Diffusion coefficient of a two-lane exclusion process

Each site of an infinite chain is a rung, with no particle (0), one in the upper (U) or lower (L) lane, or both (2). Strings of adjacent sites change at these rates:
U0 ⇌ 0U: 4 both ways
UL ⇌ 02: 8 both ways
20 ⇌ LU: 8 both ways
2L ⇌ L2: 16 both ways
U ⇌ L: 1/2 forward, 1/4 back
In equilibrium the sites are independent, and 0, U, L, 2 have probabilities 1/6, 1/6, 1/3, 1/3. Particles are conserved, so there is no gap: if nothing else is conserved, hydrodynamics predicts that a wave of small wave number k relaxes at the rate Dk². Bound the Green–Kubo coefficient D.

Bounds are rounded outwards (lower ones down, upper ones up). Percentages come from the printed bounds, and the one after “at least” is rounded down.

The density is 7/6, and the particle number's variance per site is χ = 17/36. By the Varadhan–Spohn formula, Dχ is the infimum of ΣPc(d + δG)². The sum is over the forward moves, of probability P, rate c and particle displacement d, and δG is the change in any weighted count G of local patterns. G = 0 gives Dχ ≤ (1/36)(4) + (1/18)(8) + (1/18)(8) + (1/9)(16) = 25/9, so D ≤ 100/17.

Upper bounds. Let N count a pattern, with * for any site. Scaling one count optimally removes b²/A, where b = ΣPc·d·δG and A = ΣPc·δG². For G = N(2L) − N(L2), the flux Pc splits by (d, δG), apart from (0, 0), as (0, −1): 1/54, (0, 1): 1/54, (1, −2): 16/81, (1, −1): 64/81, (1, 0): 97/81, (1, 1): 16/27. The distinct gains from a pattern of up to 2 sites that contains no 0, alone or less its mirror image:
G | b | A | D ≤
N(UL) | 1/9 | 701/648 | 5.859
N(U2) | −5/27 | 173/324 | 5.747
N(L2) | 8/27 | 425/324 | 5.741
N(LU) − N(UL) | −2/9 | 11/8 | 5.807
N(2U) − N(U2) | 10/27 | 95/81 | 5.635
N(2L) − N(L2) | −16/27 | 179/81 | 5.546
Together, N(2L) − N(L2), N(LU) − N(UL) and N(2U) − N(U2) have A = [[1432,786,−664], [786,891,−642], [−664,−642,760]]/648 and b = (−16/27, −2/9, 10/27). The weights −A⁻¹b = (0.300, −0.362, −0.359) remove b·A⁻¹b, and give D ≤ 5.395.

Lower bounds. Take other reversible rates a, of either sign, on the same moves, such that forward minus backward rates in a window equal h(window less its last site) − h(window less its first). Then ΣPa·δG = 0 for every G, and Cauchy–Schwarz gives Dχ ≥ (ΣPad)²/Σ(Pa²/c).
With each rule padded to 2 sites (an odd extra site goes on the right), take a = 1 for U0→0U, 1 for UL→02, 1 for 20→LU, 1 for 2L→L2, and otherwise 0. Then h = [U] + [2], where brackets test a pattern. So Dχ ≥ (1/4)²/(1/36), and D ≥ 81/17.
With each rule padded to 3 sites (an odd extra site goes on the right), take a = 39 for U00→0U0, 39 for U0U→0UU, 39 for U0L→0UL, 39 for U02→0U2, 45 for UL0→020, 45 for ULU→02U, 45 for ULL→02L, 45 for UL2→022, 45 for 200→LU0, 45 for 20U→LUU, 45 for 20L→LUL, 45 for 202→LU2, 48 for 2L0→L20, 48 for 2LU→L2U, 48 for 2LL→L2L, 48 for 2L2→L22, −4 for 0UU→0LU, −4 for 0UL→0LL, −6 for 0U2→0L2, 4 for UU0→UL0, −2 for UU2→UL2, 4 for LU0→LL0, −2 for LU2→LL2, 6 for 2U0→2L0, 2 for 2UU→2LU, 2 for 2UL→2LL, and otherwise 0. Then h = 39[U*] + 4[UU] + 4[UL] + 6[U2] − 2[LU] − 2[LL] − 3[L2] + 45[2*]. So Dχ ≥ (137/12)²/(2753/48), and D ≥ 4.812.

Optimizing over all patterns, or all such rates, within a window:
sites | independent choices of a | D ≥ | D ≤ | seconds
2 | 1 | 4.764 | 5.395 | <0.01
3 | 3 | 4.854 | 5.229 | 0.04
4 | 15 | 4.869 | 5.149 | 0.7
5 | 59 | 4.922 | – | 0.9

So 4.922 ≤ D ≤ 5.149, a width of 4.4% of the upper bound. The uncorrelated estimate G = 0 is too high by at least 14%. With the same rates at other densities (a on 4 sites, G on 3):
density | bound from G = 0 | D ≥ | D ≤
31/110 | 2.106 | 1.850 | 1.909
13/20 | 3.439 | 2.804 | 2.983
45/28 | 8.346 | 7.502 | 7.855
351/190 | 9.762 | 9.339 | 9.531